Ising network of six spins with a staggered mode

With Pauli matrices X, Y, Z, and no cut-off on the quanta, whose energy is the unit,
H = h + a†a + gV(a + a†), g = 0.3,
h = 0.25(X₁ + X₂ + X₃ + X₄ + X₅ + X₆) − 0.25(Z₁Z₂ + Z₁Z₆ + Z₂Z₃ + Z₂Z₄ + Z₂Z₅ + Z₂Z₆ + Z₃Z₄ + Z₃Z₅ + Z₃Z₆ + Z₄Z₅ + Z₄Z₆ + Z₅Z₆),
V = Z₁ − Z₂ + Z₃ + Z₄ + Z₅ − Z₆.
Enclose the lowest energy E.

Bounds are rounded outwards (lower ones down, upper ones up). Gaps come from the printed numbers.

h has the lowest level −3.206. With |A|² = A†A, dropping |a + gV|² leaves h − 0.09V² ≥ −3.578, where
V² = 6 − 2(Z₁Z₂ − Z₁Z₃ − Z₁Z₄ − Z₁Z₅ + Z₁Z₆ + Z₂Z₃ + Z₂Z₄ + Z₂Z₅ − Z₂Z₆ − Z₃Z₄ − Z₃Z₅ + Z₃Z₆ − Z₄Z₅ + Z₄Z₆ + Z₅Z₆).
The bound ignores the commutators
C = [h, V] = −0.5i(Y₁ − Y₂ + Y₃ + Y₄ + Y₅ − Y₆),
D = [V, C] = −X₁ − X₂ − X₃ − X₄ − X₅ − X₆,
C†C = 1.5 − 0.5(Y₁Y₂ − Y₁Y₃ − Y₁Y₄ − Y₁Y₅ + Y₁Y₆ + Y₂Y₃ + Y₂Y₄ + Y₂Y₅ − Y₂Y₆ − Y₃Y₄ − Y₃Y₅ + Y₃Y₆ − Y₄Y₅ + Y₄Y₆ + Y₅Y₆).

Eigenstates have ⟨[H, Va]⟩ = ⟨(C − V)a − gV²⟩ = 0. Adding cg times this and its adjoint turns the square into |a + g(1 − c)V − gcC|², and leaves h − g²[(1 + c²)V² − c(1 − c)D + c²C†C]. Its lowest level, a lower bound on E for any c, is at least −3.574 at c = 0.03, −3.572 at 0.05, −3.569 at 0.1, −3.570 at 0.15 and −3.575 at 0.2 (near the best of eleven values tried, 30 ms in all). For c = 0.1 the operator is
h − 0.0909V² + 0.0081D − 0.0009C†C = −0.54675 + 0.2419(X₁ + X₂ + X₃ + X₄ + X₅ + X₆) + 0.00045(Y₁Y₂ − Y₁Y₃ − Y₁Y₄ − Y₁Y₅ + Y₁Y₆ + Y₂Y₃ + Y₂Y₄ + Y₂Y₅ − Y₂Y₆ − Y₃Y₄ − Y₃Y₅ + Y₃Y₆ − Y₄Y₅ + Y₄Y₆ + Y₅Y₆) − 0.0682(Z₁Z₂ + Z₁Z₆ + Z₂Z₃ + Z₂Z₄ + Z₂Z₅ + Z₃Z₆ + Z₄Z₆ + Z₅Z₆) − 0.1818(Z₁Z₃ + Z₁Z₄ + Z₁Z₅) − 0.4318(Z₂Z₆ + Z₃Z₄ + Z₃Z₅ + Z₄Z₅).

The adiabatic bound works with the coordinate q = (a + a†)/2 instead. The zero-point energy of an oscillator of frequency κ gives a†a ≥ (1 − κ²)q² − (1 − κ)/2, and what is left can be minimized at each q. The lowest level of h + 0.6qV is concave in q, so it lies above its chords, and its slope is at most 3.6 in size. At q = 0, ±0.4, …, ±2.4 it is at least −3.206, −3.66, −4.138, −4.641, −5.26, −6.453, −7.825. With κ = 0.45 the worst piece is −3.182 − 1.195q + 0.7975q² − 0.275, at q ≈ 0.749, so E ≥ −3.905. A finer and wider grid gives −3.903 at κ = 0.45, and a coherent state at q = 0.6 gives E ≤ −3.536.

Ritz gives −3.467 with 1 quantum, −3.531 with 2, −3.54842 with 4 and −3.5490656 with 8. From below, E ≥ x if every 64×64 pivot Fₙ = h + n − x − (n + 1)g²VFₙ₊₁⁻¹V is positive, where a completed square shows Fₙ ≥ n/2 for large n. With that and Ritz at 23 quanta, E is in [−3.5490690, −3.5490689] (0.1 s). Relative to the shift from h's level (≈ 0.343) the gaps are 8.4% (square), 5.8% (commutator) and 103% (adiabatic).

uncertified means | h | V² | D | C†C
lowest level at c = 0 | −3.16 | 4.64 | 1.78 | 1.42
at c = 0.1 | −3.16 | 4.61 | 1.73 | 1.42
Ritz state, with ⟨a†a⟩ ≈ 0.36 | −3.17 | 4.43 | 1.53 | 1.52

As g varies, with the lower bounds on the left:
g | square | commutator (c) | adiabatic (κ) | E | coherent state
0.075 | −3.228 | −3.228 (0.1) | −3.350 (0.85) | [−3.226, −3.225] | −3.223
0.15 | −3.294 | −3.292 (0.1) | −3.511 (0.7) | [−3.288, −3.287] | −3.282
0.225 | −3.408 | −3.403 (0.1) | −3.694 (0.55) | [−3.393, −3.392] | −3.384
0.3 | −3.578 | −3.569 (0.1) | −3.903 (0.45) | [−3.550, −3.549] | −3.536
0.45 | −6.407 | −6.406 (0.01) | −6.875 (0.05) | [−6.387, −6.386] | −6.381
0.6 | −12.019 | −12.018 (0.01) | −12.508 (0) | [−12.009, −12.008] | −11.998